A two-dimensional acceptor with heavy–light hole mixing

In effective atomic units H = ½p² + 0.2[(p_x² − p_y²)σ_x + 2p_xp_yσ_y] − 1/r, with Pauli matrices σ for the two hole subbands. Enclose E, the lowest level with F_z = L_z + σ_z = 1, in the 2D continuum.

Bounds are rounded outwards (lower ones down, upper ones up), and each ε up to which W ≥ 0 is proved is rounded down. Gaps and percentages come from the printed numbers.

The bands' inverse masses are 0.6 and 1.4. The kinetic energy is ½p·Gp for a 4×4 matrix G, whose symmetric choice has eigenvalues 0.2, 1 (×2) and 1.8. The momenta commute, so 0.4iε_abσ_z can be added to G_ab for free, which makes them 0.6 (×3) and 2.2.

The kinetic energy is at least 0.3p², and the sector's lowest Coulomb level has n = 1/2, so E ≥ −1/(2·0.6·0.5²) ≥ −3.334. From above, the trial function e^(−λr) with n, m, spin = 1/2, 0, ↑ has ⟨H⟩ = 0.5λ² − 2λ, and λ = 2 gives E ≤ −2.

To prove E ≥ ε, show that H − ε has no negative eigenvalue. For a share t of the kinetic energy, write H − ε = [t(p² + λ²)/2 − 1/r] + W. The bracket is diagonal in the Sturmians, which are Coulomb functions with the common exponent λ and ⟨1/r⟩ = 1. Its entries are tλn − 1, with n = radial nodes + |m| + ½, so only the first few are negative. W is a sum of squares ‖Xψ‖². Projecting each Xψ on a few Sturmians can only lower it, and leaves a finite matrix (Bazley–Fox).

Take t = 0.59, λ = 2.85 and ε = −2.397, so that W = ½p·(G − 0.59)p + 0.0008625. Drop the last term, which is positive. Let c₁ to c₁₀ be ψ's coefficients on (n, m, spin) = (1/2, 0, ↑), (3/2, 0, ↑), (5/2, 0, ↑), (5/2, 2, ↓), (7/2, 0, ↑), (7/2, 2, ↓), (9/2, 0, ↑), (9/2, 2, ↓), (11/2, 0, ↑), (11/2, 2, ↓). The bracket is nonnegative on all others, and on these it gives
  −0.15925c₁² + 1.52225c₂² + 3.20375c₃² + 3.20375c₄² + 4.88525c₅² + 4.88525c₆² + 6.56675c₇² + 6.56675c₈² + 8.24825c₉² + 8.24825c₁₀².
Projected on n ≤ 9/2, the term in p·(G − t)p adds
  0.2727(c₁ + (6/7)c₂ − (5/14)c₃ − 2.134c₄ − (1/2)c₅ − (10√30/41)c₆ − (9/14)c₇ − 0.9917c₈ − (5/14)c₉ − 0.5049c₁₀)²
  + 0.5008(c₂ + (3/4)c₃ + (5√6/41)c₄ − (7/12)c₅ − 1.559c₆ − (3/4)c₇ − (15√10/41)c₈ − (5/12)c₉ − 0.5891c₁₀)²
  + 0.6573(c₃ + (20√6/123)c₄ + (5/9)c₅ + 0.2969c₆ − c₇ − (20√10/41)c₈ − (5/9)c₉ − 0.7854c₁₀)²
  + 0.06974(c₄ + 0.4227c₆ − 0.06359c₈ − 0.03238c₁₀)²
  + 0.6492(c₅ + (4√30/41)c₆ − c₉ − (4√210/41)c₁₀)²
  + 0.07984(c₆ + 0.4604c₈ − 0.07659c₁₀)²
  + 0.07857(c₈ + (√21/7)c₁₀)²
  + 0.04205(c₁₀)².
The sum has the diagonal 0.113, 2.22, 4.18, 4.66, 5.98, 6.92, 7.62, 9.17, 9.22, 10.3. Eliminating c₁₀ down to c₁ gives the pivots 10.3, 9.04, 8.94, 7.28, 6.78, 5.68, 4.59, 3.82, 1.94, 0.010. With no negative pivots, E ≥ −2.397.

Now every square is projected on n ≤ N + 1. The upper bound is Rayleigh–Ritz's on n ≤ N, with its own λ, and both are checked in interval arithmetic.
N | functions | λ | t | lower | upper | gap/binding | seconds, given λ
1/2 | 1 | 2.9 | 0.59 | −2.50 | −2.00 | 0.22 | 0.08
3/2 | 2 | 2.8 | 0.59 | −2.43 | −2.00 | 0.19 | 0.08
5/2 | 4 | 2.8 | 0.59 | −2.375 | −2.268 | 0.046 | 0.07
9/2 | 8 | 2.8 | 0.59 | −2.337 | −2.2938 | 0.019 | 0.05
13/2 | 12 | 2.8 | 0.59 | −2.323 | −2.2999 | 0.010 | 0.06
19/2 | 18 | 2.8 | 0.59 | −2.314 | −2.3018 | 0.0053 | 0.09
27/2 | 26 | 2.8 | 0.58 | −2.3095 | −2.30276 | 0.0029 | 0.1
39/2 | 38 | 2.8 | 0.58 | −2.3065 | −2.30305 | 0.0015 | 0.1
55/2 | 54 | 2.8 | 0.58 | −2.3049 | −2.30313 | 7.7e-4 | 0.1
79/2 | 78 | 2.8 | 0.58 | −2.30404 | −2.30315 | 3.9e-4 | 0.1
111/2 | 110 | 2.8 | 0.58 | −2.30363 | −2.30316 | 2.0e-4 | 0.2
159/2 | 158 | 2.8 | 0.58 | −2.30340 | −2.30316 | 1.0e-4 | 0.3
The binding energy obeys 2.30316 ≤ −E ≤ 2.30340, and relative gaps use its lower end. The earlier lower bounds fall short of the best upper one by 45% (heaviest mass) and 4.1% (the worked projection).

At N = 159/2 and λ = 2.8, a small t leaves more Sturmians with tλn < 1, and a large t makes W ≥ 0 fail sooner:
t | 1/(tλ) | W ≥ 0 is proved up to ε = | lower
0.06 | 5.95 | −0.236 | −2.3108
0.1 | 3.57 | −0.392 | −2.3073
0.3 | 1.19 | −1.176 | −2.30414
0.58 | 0.616 | −2.274 | −2.30340

The best Ritz function's moments (uncertified), with the first trial's in brackets, are ⟨1/r⟩ ≈ 4.61 (4.00), ⟨r⟩ ≈ 0.447 (0.500), ⟨p²⟩ ≈ 6.04 (4.00) and ⟨σ_z⟩ ≈ 0.911 (1.00). The weights of abs(m) = 0 and 2 are 0.9556 and 0.0444.

Other levels, bounded the same way:
sector | level | lower | upper | level − E ≥ | ≤
F_z = 2 | 1 | −0.2650 | −0.2649 | 2.0381 | 2.0385
F_z = 3 | 1 | −0.0989 | −0.0988 | 2.2042 | 2.2046

Varying a factor on the mixing:
factor | binding at least | at most
0.3 | 2.0234 | 2.0236
0.6 | 2.0978 | 2.0981
0.9 | 2.2373 | 2.2377
1 | 2.3031 | 2.3034